Moment hierarchy for the spin-1/2 anisotropic XY model in a field on the doubled diamond lattice, J = (1, 1), η = 0.5, h = 2.5

Spins 1/2 with Pauli matrices X, Y, Z sit on the infinite doubled diamond lattice (two copies, or layers, joined site by site). Its 3D cell has four sites (A1 to A4), and A4(1,0,0) is A4 shifted by (1,0,0) cells. Each cell's ten bonds form two symmetry classes:
class 1, J₁ = 1: A1–A4, A1–A4(1,0,0), A1–A4(0,1,0), A1–A4(0,0,−1), A2–A3, A2–A3(1,0,0), A2–A3(0,1,0), A2–A3(0,0,−1) (in a layer, making separate nets)
class 2, J₂ = 1: A1–A2, A3–A4 (rungs, making dimers)
H = Σ J (XᵢXⱼ + η YᵢYⱼ) − h Σ Zᵢ counts each bond once, with η = 0.5 and h = 2.5. Bound the ground-state energy per site, e.

Bounds and proved ranges are rounded outwards (lower ends down, upper ends up). Gaps and percentages come from the printed numbers.

Let x₁, x₂ be the means of ⟨XX⟩ over each class, y₁, y₂ those of ⟨YY⟩ over each class and m that of ⟨Z⟩ over the sites. Then e = 2x₁ + 0.5 x₂ + y₁ + 0.25 y₂ − 2.5 m. Let each bond take the field 0.5 |J| from each end. One bond splits into blocks with ZZ = −1 and 1, with levels −1.5, 1.5, ±√1.25. Term by term, e ≥ −(5/2) × 1.5 = −3.7500.

Any state bounds e from above. These repeat a unit along the given cell vectors, perhaps with commuting or disjoint gates on top, so that interval arithmetic can evaluate them on the infinite lattice.
optimized unit | repeated by | e ≤
four unentangled spins | (1,0,0) (0,1,0) (0,0,1) | −3.125 + 10⁻⁶
four spins with 10 commuting gates exp(−iθSᶻSᶻ), one a bond, in local axes | (1,0,0) (0,1,0) (0,0,1) | −3.1346
one 16-site cluster | (1,0,0) (1,−1,1) (0,2,2) | −3.1309
one 16-site cluster joined by four 4-site gates | (1,1,1) (1,0,2) (1,−1,−1) | −3.1341

The matrix ⟨P†Q⟩ over any list of operators is positive semidefinite in every state. A ground state averaged over symmetries keeps its energy, so entries can be equated under translations and 96 point operations, and many vanish or coincide by spin symmetries and time reversal. Optimizing over the remaining entries, or moments, is a semidefinite program, whose dual certificate is verified in interval arithmetic. The list is centred on A1, with 1 included, and reach is the sum of an operator's sites' distances from the centre, in bonds. For example, with A1, A4, A2, A4(1,0,0) as sites 0 to 3, the matrix's real part includes
P \ Q | X₀ | X₁ | X₂ | iZ₀Y₂ | iZ₀Y₃
X₀ | 1 | x₁ | x₂ | y₂ | y₁
X₁ | x₁ | 1 | ⟨X₁X₂⟩ | 0 | 0
X₂ | x₂ | ⟨X₁X₂⟩ | 1 | −⟨Z₀Z₂⟩ | 0
iZ₀Y₂ | y₂ | 0 | −⟨Z₀Z₂⟩ | 1 | ⟨Y₂Y₃⟩
iZ₀Y₃ | y₁ | 0 | 0 | ⟨Y₂Y₃⟩ | 1

rung | operators added (how many) | moments | e ≥ | relative gap to −3.1346 | uncertified x₁, x₂, y₁, y₂, m | seconds
1 | X, Y, Z to reach 1 (18); H's own bond strings to reach 1 (10) | 19 | −3.2587 | 4.0% | −0.77, −0.77, −0.35, −0.35, 0.36 | <0.1
2 | X, Y, Z to reach 3 (174); H's own bond strings to reach 3 (50) | 195 | −3.2570 | 3.9% | −0.76, −0.76, −0.33, −0.33, 0.38 | 0.4
3 | other Pauli strings on bonds to reach 1 (35) | 275 | −3.1468 | 0.39% | −0.75, −0.75, −0.05, −0.05, 0.48 | 0.5
4 | products of spins two steps apart to reach 2 (234) | 818 | −3.1390 | 0.14% | −0.75, −0.75, −0.04, −0.04, 0.49 | 2
5 | X, Y, Z to reach 4 (372); H's own bond strings to reach 5 (170); other Pauli strings on bonds to reach 3 (175) | 2275 | −3.1364 | 0.057% | −0.75, −0.75, −0.04, −0.04, 0.48 | 22
Three-spin products live on connected triples.

Starting from rung 4's −3.1390, each group of operators is either dropped or extended by one shell, and the extensions' gains were used to choose rung 5:
operators | e ≥ if dropped | next reach (how many) | moments | e ≥ if extended
X, Y, Z | −3.1405 | 4 (372) | 1322 | −3.1387
H's own bond strings | −3.1416 | 5 (170) | 1278 | −3.1370
other Pauli strings on bonds | −3.1403 | 3 (175) | 1252 | −3.1368
products of spins two steps apart | −3.1468 | not run | – | –
three-spin products | absent | 2 (270) | 1296 | −3.1375
Dropping products of spins two steps apart costs most, 0.0078 or 177% of that rung's gap. Of the extensions that were run, that of other Pauli strings on bonds gains most, 0.0022 or 50% of that rung's gap. Adding other Pauli strings on bonds gained 0.1102 at first, but only 0.0013 of that is lost by dropping them now.

Rung 5 raises the −3.7500 found by hand to −3.1364, with a separate certificate that isn't printed. So −3.1364 ≤ e ≤ −3.1346. Diagonalizing 16 sites with periods (1,1,1) (1,−1,1) (1,−1,−1) gives an uncertified −3.1364. Minimizing and maximizing a mean under rung 4 and e ≤ −3.1346 bounds it too.
symmetry-averaged mean | rung 5, uncertified | best trial state | proved range
x₁ | −0.753 | −0.754 | −0.791 to −0.708
x₂ | −0.753 | −0.754 | −0.791 to −0.707
y₁ | −0.036 | −0.031 | not run
y₂ | −0.037 | −0.031 | not run
m | 0.484 | 0.485 | 0.443 to 0.528
XX on A1–A3 (2 steps) | 0.758 | not run | 0.714 to 0.796
XX on A1–A1(1,0,0) (2 steps) | 0.759 | not run | 0.715 to 0.796
XX on A1–A4(1,1,0) (3 steps) | −0.760 | not run | −0.798 to −0.714
XX on A1–A2(1,0,0) (3 steps) | −0.760 | not run | not run
XX on A1–A3(1,1,0) (4 steps) | 0.760 | not run | not run

At other values of h, rung 4 and a state with commuting gates, its repeating unit and angles chosen afresh for each row, give these bounds, beside some of the rung's uncertified means:
h | e ≥ | e ≤ | relative gap | m | XX on A1–A3
1 | −2.6367 | −2.6327 | 0.15% | 0.19 | 0.94
1.5 | −2.7548 | −2.7509 | 0.14% | 0.28 | 0.90
2 | −2.9217 | −2.9178 | 0.13% | 0.38 | 0.84
3 | −3.4071 | −3.4030 | 0.12% | 0.59 | 0.65
3.5 | −3.7255 | −3.7250 | 0.013% | 0.69 | 0.52
4.5 | −4.5522 | −4.5404 | 0.26% | 0.95 | 0.12